Casimir inequalities for a spin-(1, ½, ½) Heisenberg strip with three sites, one heptagon and one octagon per cell

Each cell n ∈ ℤ has spins aₙ, bₙ and cₙ of lengths 1, ½ and ½ (ħ = 1), and

H = Σₙ [aₙ·aₙ₊₁ + aₙ·bₙ₊₁ + cₙ·aₙ₊₂ + bₙ·cₙ₊₁].

Bound the ground-state energy per cell, e, in exact rationals by adding angular momenta.

Bounds are rounded outwards (lower ones down, upper ones up), but a fraction's decimal after ≈ is rounded to the nearest. The gap and percentages come from the printed bounds.

Averaged over n, let x = ⟨aₙ·aₙ₊₁⟩, y = ⟨aₙ·bₙ₊₁ + cₙ·aₙ₊₂⟩/2 and z = ⟨bₙ·cₙ₊₁⟩, so that e = x + 2y + z. A block here is two groups of spins, with one coupling inside each and one between them. The pairs in a group of total length A add up to [A(A + 1) − Σs(s + 1)]/2, and groups of lengths A ≥ B have a scalar product in [−B(A + 1), AB]. A block's lowest level, averaged over its images under the lattice's symmetries, is a linear inequality on the means, and a linear program combines these.

Single bonds give x ≥ −2, y ≥ −1 and z ≥ −3/4, so e ≥ −2 − 2 − 3/4 = −19/4 = −4.75.

Blocks of three spins:
- a₂·(a₁ + a₃) ≥ −1×(2 + 1), so x ≥ −3/2 (the last optimum had −2).
- b₂·(a₁ + c₃) ≥ −½×(3/2 + 1), so y + z ≥ −5/4 (was −7/4).
Then e = x + y + (y + z) ≥ −3/2 − 1 − 5/4 = −15/4 = −3.75. An optimal point is x = −3/2, y = −1, z = −1/4.

Blocks of four spins:
- a₂·(a₁ + a₃ + b₃) ≥ −1×(5/2 + 1), so 2x + y ≥ −7/2 (was −4).
- a₃·(c₁ + a₂ + b₄) ≥ −1×(2 + 1), so x + 2y ≥ −3 (was −7/2).
Then e = (1/3)(2x + y) + (1/3)(x + 2y) + (y + z) ≥ −7/6 − 1 − 5/4 = −41/12 ≈ −3.4167. An optimal point is x = −4/3, y = −5/6, z = −5/12.

Blocks of five spins:
- a₃·(c₁ + a₂ + a₄ + b₄) ≥ −1×(3 + 1), so x + y ≥ −2 (was −13/6).
Then e = (x + y) + (y + z) ≥ −2 − 5/4 = −13/4 = −3.25. An optimal point is x = −3/2, y = −1/2, z = −3/4. Such blocks of six gain nothing in x, y and z alone.

All two-group blocks of up to six among nine consecutive spins (ordered a₁, b₁, c₁, a₂, …), with 16 unknowns, give e ≥ −3.1106 from 16 inequalities, a separate certificate that is not printed.

From above, take products of blocks in which two groups at full length are coupled to their least total spin. The projection theorem gives the moments, and a bond between blocks has their product. Periods of 1, 2 and 3 cells were searched.
- Single spins, repeated every two cells: point a₁, b₁, c₂ up and c₁, a₂, b₂ down. Then x = −1, y = −1/2 and z = 1/4, so e ≤ −7/4 = −1.75.
- Pairs: nothing lower was found.
- Up to five spins, repeated every three cells: couple c₂ + a₃ + b₅ (spin 2) with c₁ + a₄ (spin 3/2) to total spin ½, pointing up, so that, for example, ⟨a₃·a₄⟩ = −3/2, ⟨c₁·c₂⟩ = −3/8, ⟨c₂·a₄⟩ = −3/4, ⟨aᶻ₃⟩ = 1/2, ⟨cᶻ₂⟩ = 1/4, ⟨cᶻ₁⟩ = −1/6 and ⟨aᶻ₄⟩ = −1/3; couple c₃ + b₆ (spin 1) with a₅ to a singlet, so that, for example, ⟨c₃·a₅⟩ = −1; point b₁ down. Then x = (2×0 − 3/2)/3 = −1/2, y = (−3×3/4 − 2×1 − 1/4)/6 = −3/4 and z = (−1/8 + 2×0)/3 = −1/24, so e ≤ −49/24 ≈ −2.0417.

Numerically, locally translation-invariant density matrices on 9 spins certify e ≥ −3.152 (0.6 s for the best cluster tried), and a matrix-product state of bond dimension 32 certifies e ≤ −2.683 (2 s). The gap between the rational bounds −3.1106 (from all two-group blocks) and −49/24 is 1.0689, about 40% of |e| ≈ 2.683.

The matrix-product state has x = −0.9948, y = −0.6796 and z = −0.3298 (uncertified). Its excess over −13/4, which includes its own error, is the sum of each inequality's slack times its multiplier:

inequality | slack | multiplier | product
x + y ≥ −2 | 0.3256 | 1 | 0.3256
y + z ≥ −5/4 | 0.2406 | 1 | 0.2406

These products, from the rounded means, add up to 0.5662.

With coupling J on the z bonds, e = x + 2y + Jz. Leaving out the uncoupled pairs, the inequalities above give:

J | optimal x, y, z | e ≥
0 to 1 | −1, −1, −1/4 | −3 − (1/4)J
1 to 4 | −3/2, −1/2, −3/4 | −5/2 − (3/4)J